Temple and Lehmann bounds for a Coulomb potential with delayed screening in two dimensions, |m| = 1

In the continuum in two dimensions, H = −½∇² + V(r) in atomic units, with V(r) = −(1/r + 0.4)e^(−0.4r). Bound the lowest level E with |m| = 1, using N-term polynomials in r times r^(3/2) e^(−0.7r) or in r² times r^(3/2) e^(−0.125r²) as reduced radial functions. Errors are relative to the binding energy.

Bounds are rounded outwards (lower ones down, upper ones up). Errors and the gap come from the printed numbers; errors marked "under" are worst cases, rounded up.

Temple's bound, E ≥ ⟨H⟩ − σ²/(ρ − ⟨H⟩) with σ² = ⟨H²⟩ − ⟨H⟩², follows from (H − E)(H − ρ) ≥ 0. It needs a ρ above ⟨H⟩ and no higher than the rest of this sector's spectrum. Bargmann's limit on the number of levels, ∫ r max(−V, 0) dr ≈ 5.000, doesn't exclude a second one, but a validated node count does, so ρ = 0. For reference, node counting gives −0.121037011 < E < −0.121037010. The tables give the N-term Ritz upper bound, that state's variance and Temple bound, and Lehmann's lower bound. Brackets give errors from the middle of the node count's interval.

For u = r^(3/2) e^(−0.7r), Hu/u = 1.05/r − 0.245 − e^(−0.4r)/r − 0.4e^(−0.4r). ⟨1/r⟩ = 7/15 ≈ 0.4666666667, ⟨e^(−0.4r)/r⟩ = 2401/10935 ≈ 0.2195701875 and ⟨e^(−0.4r)⟩ = 2401/6561 ≈ 0.3659503125, so ⟨H⟩ ≈ −0.120950312. The square is 1.1025/r² − 0.5145/r + 0.060025 − 2.1e^(−0.4r)/r² − 0.35e^(−0.4r)/r + 0.196e^(−0.4r) + e^(−0.8r)/r² + 0.8e^(−0.8r)/r + 0.16e^(−0.8r), so ⟨H²⟩ ≈ 0.360150000 − 0.240100000 + 0.060025000 − 0.414987654 − 0.076849566 + 0.071726261 + 0.132286501 + 0.096208365 + 0.026238645 ≈ 0.014697552 and σ² ≈ 0.000068574. Temple subtracts 0.000068574/0.12095 ≈ 0.0005670.
With u normalized and ru added, the matrices of 1, H and H² are S ≈ [[1, 2.85714], [2.85714, 10.2041]], H ≈ [[−0.12095, −0.341239], [−0.341239, −0.716804]] and G ≈ [[0.0146976, 0.0413686], [0.0413686, 0.275696]]. From the unrounded entries, Ritz's equation is λ² + 0.00051494898λ − 0.014575894 ≈ 0. Lehmann's bound, the best Temple bound in the span, is the root below ρ of det(G − ρH − λ(H − ρS)), here λ² − 0.52602410λ − 0.078687140 ≈ 0.
N | Ritz | its σ² | its Temple bound | Lehmann
1 | −0.120950 (0.072%) | 0.0000686 | −0.12152 (0.40%) | −0.12152 (0.40%)
2 | −0.120988 (0.040%) | 0.0000803 | −0.12166 (0.51%) | −0.12152 (0.40%)
3 | −0.121001 (0.030%) | 0.000129 | −0.1221 (0.88%) | −0.12135 (0.26%)
4 | −0.1210306 (0.0053%) | 0.0000281 | −0.12127 (0.19%) | −0.121088 (0.042%)
6 | −0.12103688 (0.00011%) | 5.75×10⁻⁷ | −0.1210417 (0.0039%) | −0.12103759 (0.00048%)
8 | −0.1210370098 (under 1×10⁻⁶%) | 5.86×10⁻¹⁰ | −0.1210370147 (3.5×10⁻⁶%) | −0.1210370147 (3.5×10⁻⁶%)
At N = 8 (60 ms), the Ritz state's innermost 1% of probability carries 40% of σ², and its outermost 1% carries 15%.

For u = r^(3/2) e^(−0.125r²), Hu/u = 0.5 − 0.03125r² − e^(−0.4r)/r − 0.4e^(−0.4r). ⟨r²⟩ = 8, ⟨e^(−0.4r)/r⟩ ≈ 0.19235033 and ⟨e^(−0.4r)⟩ ≈ 0.37054358, so ⟨H⟩ ≈ −0.0905678. The square is 0.25 − 0.03125r² + 0.0009765625r⁴ − e^(−0.4r)/r − 0.4e^(−0.4r) + 0.0625r e^(−0.4r) + 0.025r²e^(−0.4r) + e^(−0.8r)/r² + 0.8e^(−0.8r)/r + 0.16e^(−0.8r), so ⟨H²⟩ ≈ 0.2500000 − 0.2500000 + 0.0937500 − 0.1923503 − 0.1482174 + 0.0536042 + 0.0569554 + 0.0766184 + 0.0753101 + 0.0249365 ≈ 0.040607 and σ² ≈ 0.032404. Temple subtracts 0.032404/0.090568 ≈ 0.3578.
Adding r²u gives S ≈ [[1, 8], [8, 96]], H ≈ [[−0.0905678, −0.768953], [−0.768953, 0.471781]] and G ≈ [[0.0406068, 0.206311], [0.206311, 4.37929]]. From the unrounded entries, Ritz's equation is λ² − 0.127516λ − 0.0198130 ≈ 0. Lehmann's is λ² − 0.0949146λ − 0.213345 ≈ 0.
N | Ritz | its σ² | its Temple bound | Lehmann
1 | −0.0905 (25%) | 0.0324 | −0.449 (271%) | −0.449 (271%)
2 | −0.0907 (25%) | 0.0314 | −0.437 (261%) | −0.417 (245%)
3 | −0.1110 (8.3%) | 0.0235 | −0.323 (167%) | −0.268 (121%)
4 | −0.1113 (8.0%) | 0.0237 | −0.325 (169%) | −0.265 (119%)
6 | −0.1162 (4.0%) | 0.02005 | −0.289 (139%) | −0.225 (86%)
8 | −0.1180 (2.5%) | 0.0175 | −0.267 (121%) | −0.205 (69%)
At N = 8 (1.7 s), the Ritz state's innermost 1% of probability carries 76% of σ², and its outermost 1% carries 1%.

With ρ = 0, the tables give at best −0.1210370147 ≤ E ≤ −0.1210370098, a gap of 4.0×10⁻⁶%.